H₂⁺ at a bond length of 2 in a spheroidal cavity: a lower bound from the local energy, built term by term

An electron moves around two fixed nuclei on the z axis: A, of charge 1, at z = −1, and B, of charge 1, at z = 1. Its distances are a from A and b from B. A hard wall confines it to a + b ≤ 6. E is the ground-state energy. In atomic units, without the constant Coulomb energy between A and B,
  H = −∇²/2 + V, with V = −1/a − 1/b.
A large variational calculation gives E ≈ −1.037787 (computed). The task is to prove a lower bound without a basis set.

The configurations are |a − b| ≤ 2 ≤ a + b ≤ 6. Let c = (a² + b² − 4)/(2ab), the cosine of the angle between the directions to A and B. The lowest state is unique and has no nodes, so it is a function of a and b that is symmetric in a and b. With Δ = ∇²,
  |∇a|² = 1, |∇b|² = 1, ∇a·∇b = c, Δa = 2/a, Δb = 2/b.

The local energy of φ = exp(−S) is
  W = Hφ/φ = V + ΔS/2 − |∇S|²/2.
For any state ψ of this form, integration by parts gives ⟨ψ|H − W|ψ⟩ = ∫|∇ψ − ψ∇φ/φ|²/2 ≥ 0, so E ≥ inf W (Barta's inequality). Here S must be finite inside the region. It may have cusps, but no kink across a surface, which would add a delta function to W. W is concave in the coefficients of S, so optimizing them is a convex problem with one constraint for each configuration, and only a few constraints are active. Adding a multiple of f to S changes W at the rate Δf/2 − ∇S·∇f. It can raise the best bound by at most its coefficient times the sum of these rates, weighted by the active constraints' Lagrange multipliers. Limits are for ε → 0⁺. Where W diverges, the constraint is that its leading coefficient is not negative, and the rates are those of that coefficient. The rates use the printed coefficients. Multipliers and optimized values are only computed. The multipliers add up to 1, apart from those where W diverges, and negligible ones are left out. “Proved” means that W ≥ the bound, with its denominators cleared, was verified rigorously for all configurations by Bernstein subdivision. Proved bounds are rounded down, and the gaps and their percentages come from the bounds and E as printed.

Start with S = α(a + b) + β ln(6 − a − b), for which
  W = (α − 1)/a + (α − 1)/b − β/(a(6 − a − b)) − β/(b(6 − a − b)) − β/(6 − a − b)² − βc/(6 − a − b)² − (α − β/(6 − a − b))² − c(α − β/(6 − a − b))².
With β = 0 and α = 1, E ≥ −2 is proved, which leaves a gap of 0.96 to the computed E.
At the optimum, the active constraints are:
  (1) a = 3.5, b = 1.5 (on the axis, on the side of B): W = −2α² + 4αβ − 2β² + 20α/21 − 62β/21 − 20/21, multiplier 0.68
  (2) a = 3.67, b = 1.67 (on the axis, on the side of B): multiplier 0.32
  (3) a = 2 + ε, b = ε (at B): εW → α − β/4 − 1, multiplier 3.1
Constraint (1) lies on a = 2 + b, where
  W = (α − 1)/b + (α − 1)/(2 + b) − β/(2b(2 − b)) − β/(2(2 − b)²) − β/(2(4 − b²)) − (2α − β/(2 − b))²/2.

Each new term comes from a scan of simple ones, with constants sized from the variational wave function. Every candidate in turn is added, with all the coefficients roughly optimized, and one is picked by how much of the gap it closes, with a penalty for a long Δf. The other candidates shown are sampled afterwards, favouring those that gain, but leaving out any that beat it or nearly tie. Pairs of the candidates shown are tried too, though some may be skipped. A pair is kept only if it looks clearly better than those tried that include the term picked and have no tiny coefficient. The search also tries dropping a term that it added earlier, or changing any constant in it. These tries are reported only when they are adopted.

Round 1. About 45 candidates are tried for a term γf, including these:
  f = ln(7 − a − b), Δf = −2/(a(7 − a − b)) − 2/(b(7 − a − b)) − 2(1 + c)/(7 − a − b)².
  f = (a − b)², Δf = 12 − 4a/b − 4b/a − 4c.
  f = ln(5 + (a − b)²), Δf = 4(a − b)/(a(5 + (a − b)²)) − 4(a − b)/(b(5 + (a − b)²)) + 4(1 − c)/(5 + (a − b)²) + 8(a − b)²(c − 1)/(5 + (a − b)²)².
  f = ab/(a + b), Δf = −2(4ab − a⁴ − a³b − ab³ − b⁴)/(ab(a + b)³).
  f = ln(1 + (a − b)²), Δf = 4(a − b)/(a(1 + (a − b)²)) − 4(a − b)/(b(1 + (a − b)²)) + 4(1 − c)/(1 + (a − b)²) + 8(a − b)²(c − 1)/(1 + (a − b)²)².
  f = a²/(10 + a²) + b²/(10 + b²), Δf = 6/(10 + a²) − 14a²/(10 + a²)² + 8a⁴/(10 + a²)³ + 6/(10 + b²) − 14b²/(10 + b²)² + 8b⁴/(10 + b²)³.
  f = (a + b)², Δf = 12 + 4a/b + 4b/a + 4c.
With all the coefficients optimized again:
  f | rates at (1), (2), (3) | weighted sum | best γ | bound
  ln(7 − a − b) | 1.0, 1.2, −0.2 | 0.44 | 1.5 | −1.98
  (a − b)² | −1.5, −1.3, −4 | −14 | −0.091 | −1.08
  ln(5 + (a − b)²) | −0.17, −0.15, −0.44 | −1.5 | −0.68 | −1.15
  ab/(a + b) | −0.84, −0.86, 1 | 2.3 | 0.87 | −1.22
  ln(1 + (a − b)²) | −0.30, −0.26, −0.8 | −2.8 | −0.25 | −1.41
  a²/(10 + a²) + b²/(10 + b²) | −0.52, −0.53, 0 | −0.52 | −4.7 | −1.45
  (a + b)² | −26, −29, 4 | −15 | no gain (meaning under about 1% of what is left to gain)
Keep (a − b)², so that S = α(a + b) + β ln(6 − a − b) + γ(a − b)².
With γ = −0.09, β = −0.5 and α = 0.549, E ≥ −1.082 is proved, which leaves a gap of 0.044.
At the optimum, the active constraints are:
  (1) a = 1.81, b = 0.46 (on the side of B): multiplier 0.54
  (2) a = 2.9, b = 1.55 (on the side of B): multiplier 0.46

Round 2. About 40 candidates are tried for a term δf, including these:
  f = ab/(a + b).
  f = 1/(a² + b²), Δf = −4(8 − a² − b²)/(a² + b²)³.
  f = ln(3 + a + b), Δf = 2/(a(3 + a + b)) + 2/(b(3 + a + b)) − 2(1 + c)/(3 + a + b)².
  f = a/(5 + a) + b/(5 + b), Δf = 2/(a(5 + a)) − 4/(5 + a)² + 2a/(5 + a)³ + 2/(b(5 + b)) − 4/(5 + b)² + 2b/(5 + b)³.
  f = (a − b)⁴, Δf = 8(a − b)³/a − 8(a − b)³/b + 24(1 − c)(a − b)².
  f = ln(a + b), Δf = 2/(a(a + b)) + 2/(b(a + b)) − 2(1 + c)/(a + b)².
  f = (a − b)²/(5 + (a − b)²), Δf = 10(20 − 27a² + 54ab − 27b² + a⁴ − 4a³b + 6a²b² − 4ab³ + b⁴)/(ab(5 + a² − 2ab + b²)³).
With all the coefficients optimized again:
  f | rates at (1), (2) | weighted sum | best δ | bound
  ab/(a + b) | 0.55, −0.58 | 0.030 | 0.055 | −1.080
  1/(a² + b²) | −0.107, 0.120 | −0.0026 | no gain
  ln(3 + a + b) | 0.31, −0.31 | 0.025 | 0.53 | −1.075
  a/(5 + a) + b/(5 + b) | 0.23, −0.23 | 0.018 | 0.76 | −1.075
  (a − b)⁴ | 19, 3.5 | 12 | 0.0016 | −1.063
  ln(a + b) | 0.65, −0.55 | 0.098 | 0.081 | −1.078
  (a − b)²/(5 + (a − b)²) | −0.31, −0.057 | −0.19 | −0.090 | −1.066
Keep (a − b)⁴, so that S = α(a + b) + β ln(6 − a − b) + γ(a − b)² + δ(a − b)⁴.
With δ = 0.0016, γ = −0.097, β = −0.53 and α = 0.534, E ≥ −1.064 is proved, which leaves a gap of 0.026.
At the optimum, the active constraints are:
  (1) a = 1.64, b = 0.63 (on the side of B): multiplier 0.54
  (2) a = 2.76, b = 1.72 (on the side of B): multiplier 0.29
  (3) a = 3.24, b = 1.24 (on the axis, on the side of B): multiplier 0.14
  (4) a = 2.14, b = 0.14 (on the axis, on the side of B): multiplier 0.03

Round 3. About 40 candidates are tried for a term ηf, including these:
  f = (a + b)³, Δf = 6a²/b + 30a + 6b²/a + 30b + 12ac + 12bc.
  f = ab, Δf = 2a/b + 2b/a + 2c.
  f = a² + b², Δf = 12.
  f = ln(9 − a − b), Δf = −2/(a(9 − a − b)) − 2/(b(9 − a − b)) − 2(1 + c)/(9 − a − b)².
  f = (a + b)².
With all the coefficients optimized again:
  f | rates at (1), (2), (3), (4) | weighted sum | best η | bound
  (a + b)³ | 30, −78, −92, 100 | −16 | −0.0019 | −1.0465
  ab | 1.4, −3.8, −3.9, 13 | −0.50 | −0.047 | −1.0533
  a² + b² | 4.8, −7.3, −9.8, −0.17 | −0.90 | −0.023 | −1.0533
  ln(9 − a − b) | −0.23, 0.37, 0.44, −0.77 | 0.022 | 1.4 | −1.0460
  (a + b)² | 7.7, −15, −18, 26 | −1.9 | −0.012 | −1.0533
Keep ln(9 − a − b), so that S = α(a + b) + β ln(6 − a − b) + γ(a − b)² + δ(a − b)⁴ + η ln(9 − a − b).
With η = 1.4, δ = 0.0016, γ = −0.0954, β = −0.99 and α = 0.632, E ≥ −1.0464 is proved, which leaves a gap of 0.0086.
At the optimum, the active constraints are:
  (1) a = 1.82, b = 0.81 (on the side of B): multiplier 0.82
  (2) a = 3.5, b = 1.5 (on the axis, on the side of B): multiplier 0.09
  (3) a = 2.3, b = 0.3 (on the axis, on the side of B): multiplier 0.09

Round 4. About 30 candidates are tried for a term ζf, including these:
  f = a²/(10 + a²) + b²/(10 + b²).
  f = (a − b)⁶, Δf = 12(a − b)⁵/a − 12(a − b)⁵/b + 60(1 − c)(a − b)⁴.
  f = ln(5 + ab), Δf = −(20 − 15a² − 15b² − a³b − ab³)/(ab(5 + ab)²).
  f = (a − b)²/(5 + (a − b)²).
  f = a/(2 + a) + b/(2 + b), Δf = 2/(a(2 + a)) − 4/(2 + a)² + 2a/(2 + a)³ + 2/(b(2 + b)) − 4/(2 + b)² + 2b/(2 + b)³.
  f = ln(a + b).
One more from the sample is left out, because its weighted sum of rates is unreliable.
With all the coefficients optimized again:
  f | rates at (1), (2), (3) | weighted sum | best ζ | bound
  a²/(10 + a²) + b²/(10 + b²) | 0.12, −0.70, 0.000055 | 0.035 | 0.080 | −1.0451
  (a − b)⁶ | 30, −73, −560 | −32 | −0.000056 | −1.0445
  ln(5 + ab) | 0.054, −0.99, 0.80 | 0.027 | 0.091 | −1.0451
  (a − b)²/(5 + (a − b)²) | 0.0038, −0.094, −0.72 | −0.070 | −0.023 | −1.0447
  a/(2 + a) + b/(2 + b) | −0.033, −0.51, 0.43 | −0.034 | −0.062 | −1.0448
  ln(a + b) | 0.0042, −0.91, 0.070 | −0.072 | −0.082 | −1.0410
Keep ln(a + b), so that S = α(a + b) + β ln(6 − a − b) + γ(a − b)² + δ(a − b)⁴ + η ln(9 − a − b) + ζ ln(a + b).
With ζ = −0.08, η = 1.683, δ = 0.0016, γ = −0.095, β = −1 and α = 0.70164, E ≥ −1.0411 is proved, which leaves a gap of 0.0033.
At the optimum, the active constraints are:
  (1) a = 1.8, b = 0.79 (on the side of B): multiplier 0.4997
  (2) a = 2.66, b = 1.65 (on the side of B): multiplier 0.3
  (3) a = 1.5, b = 0.5 (between A and B, on the side of B): multiplier 0.1
  (4) a = 2.3, b = 0.3 (on the axis, on the side of B): multiplier 0.1
  (5) a = 3.2, b = 1.2 (on the axis, on the side of B): multiplier 0.0003
  (6) a = 4 − ε, b = 2 − ε (at the wall, on the axis, on the side of B): ε²W → −β²/2 − β/2, multiplier 0.072
  (7) a = 2 + ε, b = ε (at B): εW → α − β/4 − 4γ − 32δ + ζ/2 − η/7 − 1, multiplier 0.00031
Constraint (3) lies on a = 1 + 0.5ℓ, b = 1 − 0.5ℓ for some ℓ, where
  W = 4γ + 24δℓ² + (28α − 7β + 14ζ − 4η − 28)/(14(2 + ℓ)) + 4γℓ/(2 + ℓ) + 8δℓ³/(2 + ℓ) + (28α − 7β + 14ζ − 4η − 28)/(14(2 − ℓ)) − 4γℓ/(2 − ℓ) − 8δℓ³/(2 − ℓ) − (4γℓ + 8δℓ³)²/2.

Round 5. About 30 candidates are tried for a term κf, including these:
  f = (a − b)⁶.
  f = ln(5 + ab).
  f = (a − b)²/(5 + (a − b)²).
  f = ln(2 + ab), Δf = −(8 − 6a² − 6b² − a³b − ab³)/(ab(2 + ab)²).
With all the coefficients optimized again:
  f | best κ | bound
  (a − b)⁶ | −0.000055 | −1.0394
  ln(5 + ab) | no gain
  (a − b)²/(5 + (a − b)²) | −0.022 | −1.0396
  ln(2 + ab) | no gain
Keep (a − b)⁶, so that S = α(a + b) + β ln(6 − a − b) + γ(a − b)² + δ(a − b)⁴ + η ln(9 − a − b) + ζ ln(a + b) + κ(a − b)⁶.
With κ = −0.000055, ζ = −0.08, η = 1.68, δ = 0.00191, γ = −0.09508, β = −1 and α = 0.7006, E ≥ −1.03949 is proved, which leaves a gap of 0.0017.
The search went further, but those steps are left out, as each gained little or was not proved.

In all, S = 0.7006(a + b) − ln(6 − a − b) − 0.09508(a − b)² + 0.00191(a − b)⁴ + 1.68 ln(9 − a − b) − 0.08 ln(a + b) − 0.000055(a − b)⁶
gives E ≥ −1.03949. The gap is 0.18% of the first one. Optimized, all the terms give −1.03944, and leaving out one that was added earlier would give:
  without (a − b)²: −1.179
  without (a − b)⁴: −1.0476
  without ln(9 − a − b): −1.058
  without ln(a + b): −1.0445